Frustrating spins 1 on a 9-site fragment of the triangular lattice

All 9 sites have spin s = 1. H = Σ J Sᵢ·Sⱼ over 12 bonds:
J = 3 on 1–3, 2–3, 3–5, 5–6, 5–7, 7–8, 7–9
J = 2 on 3–4, 4–7
J = x on 1–2, 4–5, 8–9
As x rises from 0, bound the first point x* at which the ground state's total spin changes.

Bounds are rounded outwards (lower ones down, upper ones up), and the intercepts and slopes of the states' lines are rounded up. Percentages come from the printed bounds.

Write H = A + xB. For x ≤ 0, Lieb–Mattis applies to the sublattices {1,2,4,5,8,9} and {3,6,7}, of spins 6×1 = 6 and 3×1 = 3, so S = 3. Let E be the lowest energy with S = 3, and F that of the other 9 sectors. Certified diagonalization (0.6 s) gives, at x = 0:
S | multiplets | energy ≥ | slope ⟨B⟩ ≤
0 | 232 | −26.771 | 2.879
1 | 603 | −28.579 | 2.861
2 | 750 | −30.102 | 2.885
3 | 672 | −31.521 | 2.900
4 | 468 | −29.314 | 2.835
5 | 258 | −25.119 | 2.942
6 | 111 | −15.736 | 2.902
The 3 sectors left out have energy ≥ −4.445.

Split B into solvable pieces:
  S₁·S₂ ≥ −1×(1 + 1) = −2; likewise S₈·S₉
  S₄·S₅ ≥ −1×(1 + 1) = −2
So B ≥ −2×2 − 2 = −6. By Weyl, F ≥ −30.102 − 6x while E's state at x = 0 gives E ≤ −31.52 + 2.9x, so x* ≥ 1.418/8.9 ≥ 0.159.

E and F are concave, so they lie above their chords and below their states' lines ⟨A⟩ + x⟨B⟩. The spin holds while one of E's lines is under F's chords, and has changed once one of F's lines is under E's chords. A coarse scan first finds the spin changed at x = 2, so start there.
x = 2: E ≥ −25.945 with line −31.083 + 2.57x, and F ≥ −27.667 (S = 1) with line −24.907 − 1.379x.
  −31.52 + 2.9x minus F's chord is −1.418 at 0 and 1.947 at 2, so x* ≥ 2×1.418/3.365 ≥ 0.84.
  −24.907 − 1.379x minus E's chord is 6.614 at 0 and −1.72 at 2, so x* ≤ 2×6.614/8.334 ≤ 1.59.
x = 1: E ≥ −28.658 with line −31.47 + 2.813x, and F ≥ −27.503 (S = 2) with line −28.331 + 0.83x.
  [0, 1] is safe: at worst, at 1, −28.657 < −27.503.
  −31.47 + 2.813x minus F's chord is −1.154 at 1 and 1.823 at 2, so x* ≥ 1 + 1×1.154/2.977 ≥ 1.38.
  −24.907 − 1.379x minus E's chord is 2.372 at 1 and −1.72 at 2, so x* ≤ 1 + 1×2.372/4.092 ≤ 1.58.
x = 1.7: E ≥ −26.732 with line −31.275 + 2.673x, and F ≥ −27.27 (S = 1) with line −25.101 − 1.275x.
  −31.275 + 2.673x minus F's chord is −1.099 at 1 and 0.5391 at 1.7, so x* ≥ 1 + 0.7×1.099/1.6381 ≥ 1.469.
  −25.101 − 1.275x minus E's chord is 2.282 at 1 and −0.5365 at 1.7, so x* ≤ 1 + 0.7×2.282/2.8185 ≤ 1.567.
x = 1.5: E ≥ −27.272 with line −31.358 + 2.725x, and F ≥ −27.107 (S = 2) with line −28.224 + 0.746x.
  [1, 1.5] is safe: at worst, at 1.5, −27.270 < −27.107.
  −31.358 + 2.725x minus F's chord is −0.1635 at 1.5 and 0.5445 at 1.7, so x* ≥ 1.5 + 0.2×0.1635/0.708 ≥ 1.546.
  −25.101 − 1.275x minus E's chord is 0.2585 at 1.5 and −0.5365 at 1.7, so x* ≤ 1.5 + 0.2×0.2585/0.795 ≤ 1.566.
x = 1.57: E ≥ −27.0814 with line −31.3323 + 2.7077x, and F ≥ −27.1063 (S = 1) with line −25.1553 − 1.2425x.
  −31.3323 + 2.7077x minus F's chord is −0.16375 at 1.5 and 0.025089 at 1.57, so x* ≥ 1.5 + 0.07×0.16375/0.188839 ≥ 1.5606.
  −25.1553 − 1.2425x minus E's chord is 0.25295 at 1.5 and −0.024625 at 1.57, so x* ≤ 1.5 + 0.07×0.25295/0.277575 ≤ 1.5638.

So 1.5606 ≤ x* ≤ 1.5638. The width is 0.21% of the lower end, and Weyl's bound reached 10% of that end. To first order in x, S = 4 would cross at (−29.314 + 31.521)/(2.9 − 2.835) ≈ 34.0. Classical spins start to cant near 1.50. Further diagonalization finds a ground state with S = 1 at x = 1.57, 2, 3 and 4; S = 2 at x = 6; S = 3 at x = 10 and 20.